From D towards DQG, one inequality at a time: HMgSiH₃, (4e, 6o)

The model geometry is C3v, with these bond lengths in Å: Mg–Si 2.59; Mg–H1 1.72; Si–H2, Si–H3, Si–H4 1.50. Angles: Si–Mg–H1 180°, H2–Si–Mg 113°. H is the Coulomb Hamiltonian of 4 electrons in the 6 natural orbitals of a ¹A′ CASSCF/cc-pVDZ solution, with 13 inner orbitals (10 a′, 3 a″) kept full. This finite model is defined by its integrals in double precision, and its lower bounds say nothing about the continuum.

Orbitals (Cs labels; main atomic weights; outer means beyond the valence shells):
1 (a′): σ(Mg–Si); Si 3p 45%, Mg 3s 30%
2 (a′): σ(Mg–H1); H1 1s 71%, Mg 3s 11%
3 (a′): σ*(Mg–Si, Mg–H1); Mg 3s 52%, H1 1s 24%
4 (a′): σ*(Mg–Si, Mg–H1); Mg 3p 71%, non-valence 16%
5 (a′), 6 (a″): outer

The determinant Φ with occupations |220000⟩ lies at −490.8367 hartree. E is H's lowest singlet eigenvalue, in millihartree (mEh) from there, and −E will be called the correlation energy. Starting from the D lower bound, how much does each short violated inequality of type Q or G buy?

Energy bounds are rounded outwards (lower ones down, upper ones up). The gaps and percentages that follow come from the printed numbers.

⟨H⟩ is linear in the one- and two-electron density matrices (the moments), so its minimum under conditions that every state obeys is a lower bound, here certified in interval arithmetic. The minimizing moments are called the optimum. With annihilators a, occupations n = a†a and their total N, ⟨B†B⟩ ≥ 0 for any linear combination B of monomials aa (D), a†a† (Q) or a†a (G). The moments are spin-invariant, and obey the sum rules ⟨X(N − 4)⟩ = ⟨XS_z⟩ = 0 for X = 1 or a†a.

Full CI (65 ¹A′ functions) gives a state Ψ with the leading weights |220000⟩ 0.969, |202000⟩ 0.010, |021100⟩ 0.0039, |200020⟩ 0.0032, |201100⟩ 0.0028, |200002⟩ 0.0027 and occupations 1.980, 1.958, 0.035, 0.014, 0.007, 0.006. Ψ proves E ≤ −34.156 and is numerically exact, so a lower bound's gap to that is its own slack. D gives E ≥ −690.4, a gap of 1921% of the correlation energy, and DQG gives E ≥ −34.363 (0.61%, in 0.2 s). Each step below finds a few monomials that expose a violation in the last optimum, imposes the condition on all their combinations (a small block of its matrix), and minimizes again. Progress is given as a share of the way from D to DQG. Moments are uncertified, and those of the D optimum include the occupations 1.896, 1.897, 0.158, 0.041, 0.007, 0.000.

Step 1. The optimum violates Q on orbital 1 [σ(Mg–Si)]. For B = a†₁↑a†₁↓, B†B = (1−n₁↑)(1−n₁↓) = 1 − n₁↑ − n₁↓ + n₁↑n₁↓ has the mean 0.009 in Ψ, but −0.661 in that optimum. Then E ≥ −535.5, up by 154.9, and 24% of the way.

Step 2. The optimum violates Q on orbitals 1 [σ(Mg–Si)] and 2 [σ(Mg–H1)]. Take B₁ = a†₁↑a†₁↓ and B₂ = a†₂↑a†₂↓.
rounded mean of | Ψ | after step 1
B₁†B₁ = (1−n₁↑)(1−n₁↓) = 1 − n₁↑ − n₁↓ + n₁↑n₁↓ | 0.009 | 0.000
B₂†B₂ = (1−n₂↑)(1−n₂↓) = 1 − n₂↑ − n₂↓ + n₂↑n₂↓ | 0.020 | −0.219
B₁†B₂ = a₁↓a₁↑a†₂↑a†₂↓ = a†₂↑a†₂↓a₁↓a₁↑ | 0.003 | −0.654
The last column's −0.219 for B₂ is already impossible, and the cross term makes it worse. For B = B₁ + B₂, ⟨B†B⟩ = 0.000 − 0.219 − 2×0.654 = −1.527, against 0.035 in Ψ. Then E ≥ −377.5, up by 158.0, and 48% of the way.

Step 3. The optimum violates Q on orbitals 1 [σ(Mg–Si)] and 2 [σ(Mg–H1)]. Take B₁ = a†₁↑a†₂↓ and B₂ = a†₂↑a†₂↓.
rounded mean of | Ψ | after step 2
B₁†B₁ = (1−n₁↑)(1−n₂↓) = 1 − n₁↑ − n₂↓ + n₁↑n₂↓ | 0.001 | 0.047
B₂†B₂ = (1−n₂↑)(1−n₂↓) = 1 − n₂↑ − n₂↓ + n₂↑n₂↓ | 0.020 | 0.000
B₁†B₂ = −(1 − n₂↓)a†₂↑a₁↑ | 0.002 | −0.455
In the last column B₂ has a mean square of about zero, which by Cauchy–Schwarz leaves no room for such a cross term. For B = B₁ + B₂, ⟨B†B⟩ = 0.047 + 0.000 − 2×0.455 = −0.863, against 0.025 in Ψ. Then E ≥ −198.5, up by 179.0, and 75% of the way.

Step 4. The optimum violates Q on orbitals 2 [σ(Mg–H1)] and 3 [σ*(Mg–Si, Mg–H1)]. Take B₁ = a†₂↑a†₂↓ and B₂ = a†₂↑a†₃↓.
rounded mean of | Ψ | after step 3
B₁†B₁ = (1−n₂↑)(1−n₂↓) = 1 − n₂↑ − n₂↓ + n₂↑n₂↓ | 0.020 | 0.108
B₂†B₂ = (1−n₂↑)(1−n₃↓) = 1 − n₂↑ − n₃↓ + n₂↑n₃↓ | 0.009 | −0.058
B₁†B₂ = −(1 − n₂↑)a†₃↓a₂↓ | 0.000 | −0.331
The last column's −0.058 for B₂ is already impossible, and the cross term makes it worse. For B = B₁ + B₂, ⟨B†B⟩ = 0.108 − 0.058 − 2×0.331 = −0.612, against 0.029 in Ψ. Then E ≥ −140.2, up by 58.3, and 84% of the way.

Step 5. The optimum violates G on orbitals 1 [σ(Mg–Si)], 2 [σ(Mg–H1)] and 3 [σ*(Mg–Si, Mg–H1)]. Take B₁ = a†₂↑a₃↓ and B₂ = a†₁↑a₂↓.
rounded mean of | Ψ | after step 4
B₁†B₁ = (1−n₂↑)n₃↓ = n₃↓ − n₂↑n₃↓ | 0.012 | 0.146
B₂†B₂ = (1−n₁↑)n₂↓ = n₂↓ − n₁↑n₂↓ | 0.008 | 0.014
B₁†B₂ = a†₃↓a₂↑a†₁↑a₂↓ = −a†₁↑a†₃↓a₂↓a₂↑ | 0.000 | 0.227
In the last column the cross term's size exceeds the Cauchy–Schwarz limit √(0.146×0.014) = 0.045. For B = B₁ − B₂, ⟨B†B⟩ = 0.146 + 0.014 − 2×0.227 = −0.294, against 0.020 in Ψ. Then E ≥ −119.5, up by 20.7, and 87% of the way.

Step 6. The optimum violates Q on orbitals 1 [σ(Mg–Si)], 2 [σ(Mg–H1)] and 3 [σ*(Mg–Si, Mg–H1)]. Take B₁ = a†₂↑a†₃↓ and B₂ = a†₁↑a†₁↓.
rounded mean of | Ψ | after step 5
B₁†B₁ = (1−n₂↑)(1−n₃↓) = 1 − n₂↑ − n₃↓ + n₂↑n₃↓ | 0.009 | 0.066
B₂†B₂ = (1−n₁↑)(1−n₁↓) = 1 − n₁↑ − n₁↓ + n₁↑n₁↓ | 0.009 | 0.002
B₁†B₂ = a₃↓a₂↑a†₁↑a†₁↓ = a†₁↑a†₁↓a₃↓a₂↑ | 0.000 | 0.149
In the last column the cross term's size exceeds the Cauchy–Schwarz limit √(0.066×0.002) = 0.011. For B = B₁ − B₂, ⟨B†B⟩ = 0.066 + 0.002 − 2×0.149 = −0.230, against 0.018 in Ψ. Then E ≥ −112.8, up by 6.7, and 88% of the way.

Step 7. The optimum violates Q on orbitals 1 [σ(Mg–Si)] and 2 [σ(Mg–H1)]. Take B₁ = a†₁↑a†₂↓ and B₂ = a†₁↑a†₁↓.
rounded mean of | Ψ | after step 6
B₁†B₁ = (1−n₁↑)(1−n₂↓) = 1 − n₁↑ − n₂↓ + n₁↑n₂↓ | 0.001 | 0.047
B₂†B₂ = (1−n₁↑)(1−n₁↓) = 1 − n₁↑ − n₁↓ + n₁↑n₁↓ | 0.009 | 0.009
B₁†B₂ = −(1 − n₁↑)a†₁↓a₂↓ | −0.002 | 0.110
In the last column the cross term's size exceeds the Cauchy–Schwarz limit √(0.047×0.009) = 0.021. For B = B₁ − B₂, ⟨B†B⟩ = 0.047 + 0.009 − 2×0.110 = −0.164, against 0.014 in Ψ. Then E ≥ −104.7, up by 8.1, and 89% of the way.

Step 8. The optimum violates G on orbitals 1 [σ(Mg–Si)] and 4 [σ*(Mg–Si, Mg–H1)]. Take B₁ = a†₁↑a₄↓ and B₂ = a†₁↑a₁↓.
rounded mean of | Ψ | after step 7
B₁†B₁ = (1−n₁↑)n₄↓ = n₄↓ − n₁↑n₄↓ | 0.005 | 0.034
B₂†B₂ = (1−n₁↑)n₁↓ = n₁↓ − n₁↑n₁↓ | 0.001 | 0.020
B₁†B₂ = (1 − n₁↑)a†₄↓a₁↓ | 0.000 | 0.092
In the last column the cross term's size exceeds the Cauchy–Schwarz limit √(0.034×0.020) = 0.026. For B = B₁ − B₂, ⟨B†B⟩ = 0.034 + 0.020 − 2×0.092 = −0.130, against 0.006 in Ψ. Then E ≥ −97.7, up by 7.0, and 90% of the way.

Step 9. The optimum violates G on orbitals 1 [σ(Mg–Si)], 2 [σ(Mg–H1)] and 4 [σ*(Mg–Si, Mg–H1)]. Take B₁ = a†₂↑a₁↓ and B₂ = a†₁↑a₄↓.
rounded mean of | Ψ | after step 8
B₁†B₁ = n₁↓(1−n₂↑) = n₁↓ − n₁↓n₂↑ | 0.020 | 0.054
B₂†B₂ = (1−n₁↑)n₄↓ = n₄↓ − n₁↑n₄↓ | 0.005 | 0.034
B₁†B₂ = a†₁↓a₂↑a†₁↑a₄↓ = −a†₁↑a†₁↓a₄↓a₂↑ | 0.000 | −0.099
In the last column the cross term's size exceeds the Cauchy–Schwarz limit √(0.054×0.034) = 0.043. For B = B₁ + B₂, ⟨B†B⟩ = 0.054 + 0.034 − 2×0.099 = −0.110, against 0.025 in Ψ. Then E ≥ −96.0, up by 1.7, and 91% of the way.

Step 10. The optimum violates G on orbitals 1 [σ(Mg–Si)], 2 [σ(Mg–H1)] and 5 [outer]. Take B₁ = a†₁↑a₂↓ and B₂ = a†₁↑a₅↓.
rounded mean of | Ψ | after step 9
B₁†B₁ = (1−n₁↑)n₂↓ = n₂↓ − n₁↑n₂↓ | 0.008 | 0.020
B₂†B₂ = (1−n₁↑)n₅↓ = n₅↓ − n₁↑n₅↓ | 0.000 | −0.003
B₁†B₂ = (1 − n₁↑)a†₂↓a₅↓ | 0.000 | −0.055
The last column's −0.003 for B₂ is already impossible, and the cross term makes it worse. For B = B₁ + B₂, ⟨B†B⟩ = 0.020 − 0.003 − 2×0.055 = −0.093, against 0.008 in Ψ. Then E ≥ −93.2, up by 2.8, and 91% of the way.

Some later steps, taken in the same way:
step | type | the block's lowest eigenvalue | E ≥ | of the way | gap over −E
15 | Q | −0.046 | −77.9 | 93% | 128%
20 | G | −0.016 | −67.1 | 95% | 96%
30 | G | −0.0054 | −58.8 | 96% | 72%
40 | G | −0.0017 | −57.2 | 97% | 67%

At step 10, withdrawing the block of step 1, 2, 3, 4, 5, 6, 7, 8, 9 or 10 would cost under 0.1, 38.1, 5.5, 76.1, 15.6, 7.2, 8.0, 8.7, 2.0 or 2.8 mEh. After step 40, the whole matrices still have an eigenvalue of −0.050 in Q and −0.083 in G.